Partition function of an Ising antiferromagnet on a prism over an 8-gon

Spins σ = ±1 on sites a to p have H = −ΣJσσ′ over 24 bonds.
J = −1: ab, ah, ai, bc, bj, cd, ck, de, dl, ef, em, fg, fn, gh, go, hp, ij, ip, jk, kl, lm, mn, no, op
Bound ln Z at kT = 1.

Bounds are rounded outwards (lower ones down, upper ones up), and the gaps between them come from the printed numbers.

As a trial state, keep only the tree ah, ai, bc, cd, ck, de, dl, ef, em, fg, fn, gh, go, hp, jk. Correlations multiply along it, with t = tanh(1) = 0.7616, so the other bonds' J⟨σσ⟩ are: ab via hgfedc, t⁷; bj via ck, t³; ij via ahgfedck, t⁹; ip via ah, t³; kl via cd, t³; lm via de, t³; mn via ef, t³; no via fg, t³; op via gh, t³. Gibbs–Bogoliubov adds (7t³ + t⁷ + t⁹)/T to 16 ln 2 + 15 ln cosh(1), so ln Z ≥ 20.924. Retuning the tree's correlations gives 24.715, with cd moving most, to −0.999.

If a random tree contains each bond with probability ρ, then H is the mean of tree models with couplings J/ρ, and convexity bounds ln Z from above. With the two trees
ai, bj, cd, de, ef, em, fg, hp, ij, ip, jk, kl, lm, mn, op
ab, ah, ai, bc, bj, ck, de, dl, fn, gh, go, kl, mn, no, op
equally likely, ln Z ≤ 16 ln 2 + 9 ln cosh(2) + 6 ln cosh(1) ≤ 25.619. Over all 150,528 spanning trees, ρ is the effective resistance: 97/168 on ai, bj, ck, dl, em, fn, go, hp; 109/168 on ab, ah, bc, cd, de, ef, fg, gh, ij, ip, jk, kl, lm, mn, no, op. That gives 25.301.

Any n sites can hold Σρ ≤ n − 1, and within that limit the best ρ evens out |J|/ρ. The densest part is the whole graph, with Σ|J| = 24 for 15 tree bonds. So ln Z ≤ 16 ln 2 + 15 ln cosh(8/5) ≤ 25.293, whatever the signs.

Splitting Z by the relative signs of some spins merges them into one, which feels the sum of their fields. Each line bounds one branch's ln Z with its own best ρ, after any constant ΣJσσ′/T among the merged spins.
a = j: field −2b − h − 2i − k; 15 ln 2 + 2 ln cosh(2) + 12 ln cosh(5/3) ≤ 25.1501
a = −j: field −h + k; 15 ln 2 + 12 ln cosh(3/2) + 2 ln cosh(1) ≤ 21.5301
a = j = c: field −3b − d − h − 2i − 2k; 14 ln 2 + ln cosh(3) + 2 ln cosh(2) + 10 ln cosh(17/10) ≤ 25.0603
a = j = −c: field −b + d − h − 2i; 14 ln 2 + ln cosh(2) + 10 ln cosh(8/5) + 2 ln cosh(1) ≤ 21.3647
a = −j = c: field −b − d − h; 14 ln 2 + 10 ln cosh(3/2) + 3 ln cosh(1) ≤ 19.5599
a = −j = −c: field b + d − h + 2k; 14 ln 2 + ln cosh(2) + 10 ln cosh(8/5) + 2 ln cosh(1) ≤ 21.3647
a = j = c = l: field −3b − 2d − h − 2i − 3k − m; 13 ln 2 + 2 ln cosh(3) + 2 ln cosh(2) + 8 ln cosh(7/4) ≤ 24.97241
a = j = c = −l: field −3b − h − 2i − k + m; 13 ln 2 + ln cosh(3) + ln cosh(2) + 8 ln cosh(13/8) + 2 ln cosh(1) ≤ 21.27196
a = j = −c = l: field −b − h − 2i − k − m; 13 ln 2 + ln cosh(2) + 8 ln cosh(13/8) + 3 ln cosh(1) ≤ 19.39642
a = j = −c = −l: field −b + 2d − h − 2i + k + m; 13 ln 2 + 2 ln cosh(2) + 8 ln cosh(7/4) + 2 ln cosh(1) ≤ 21.22131
a = −j = c = l: field −b − 2d − h − k − m; 13 ln 2 + ln cosh(2) + 8 ln cosh(13/8) + 3 ln cosh(1) ≤ 19.39642
a = −j = c = −l: field −b − h + k + m; 13 ln 2 + 8 ln cosh(3/2) + 4 ln cosh(1) ≤ 17.58956
a = −j = −c = l: field b − h + k − m; 13 ln 2 + 8 ln cosh(3/2) + 4 ln cosh(1) ≤ 17.58956
a = −j = −c = −l: field b + 2d − h + 3k + m; 13 ln 2 + ln cosh(3) + ln cosh(2) + 8 ln cosh(13/8) + 2 ln cosh(1) ≤ 21.27196
The table sums Z over these branches and those of further splits, giving each its own retuned tree for the lower bound. The spins are picked greedily for the upper bound, in an untimed search. Gaps are relative to ln Z − 16 ln 2, which by enumeration is 13.663.
spins merged | ln Z ≥ | ln Z ≤ | gap | time
aj | 24.732 | 25.177 | 3.3% | 0.1 s
ajc | 24.739 | 25.113 | 2.7% | 0.2 s
ajcl | 24.741 | 25.051 | 2.3% | 0.4 s
ajcle | 24.744 | 24.994 | 1.8% | 0.8 s
ajcleg | 24.749 | 24.863 | 0.83% | 1 s
ajclegn | 24.751 | 24.796 | 0.33% | 1 s
ajclegnp | 24.753 | 24.754 | 0.0073% | 0.4 s

Of eight rings of 4 bonds, none is frustrated. Enumeration gives the levels −24 (×2), −18 (×32), −16 (×88), −14 (×224), … and ln Z = 24.753. Bethe's choice ρ = 1 gives 21.501, which the bounds already show to be too low. At other temperatures, without branching, ln Z is bounded as follows.
T | tree ≥ | exact | reweighted ≤
4 | 11.58 | 11.86 | 12.26
2 | 13.58 | 14.42 | 15.46
1/2 | 48.69 | 48.69 | 48.72
1/4 | 96.69 | 96.69 | 96.70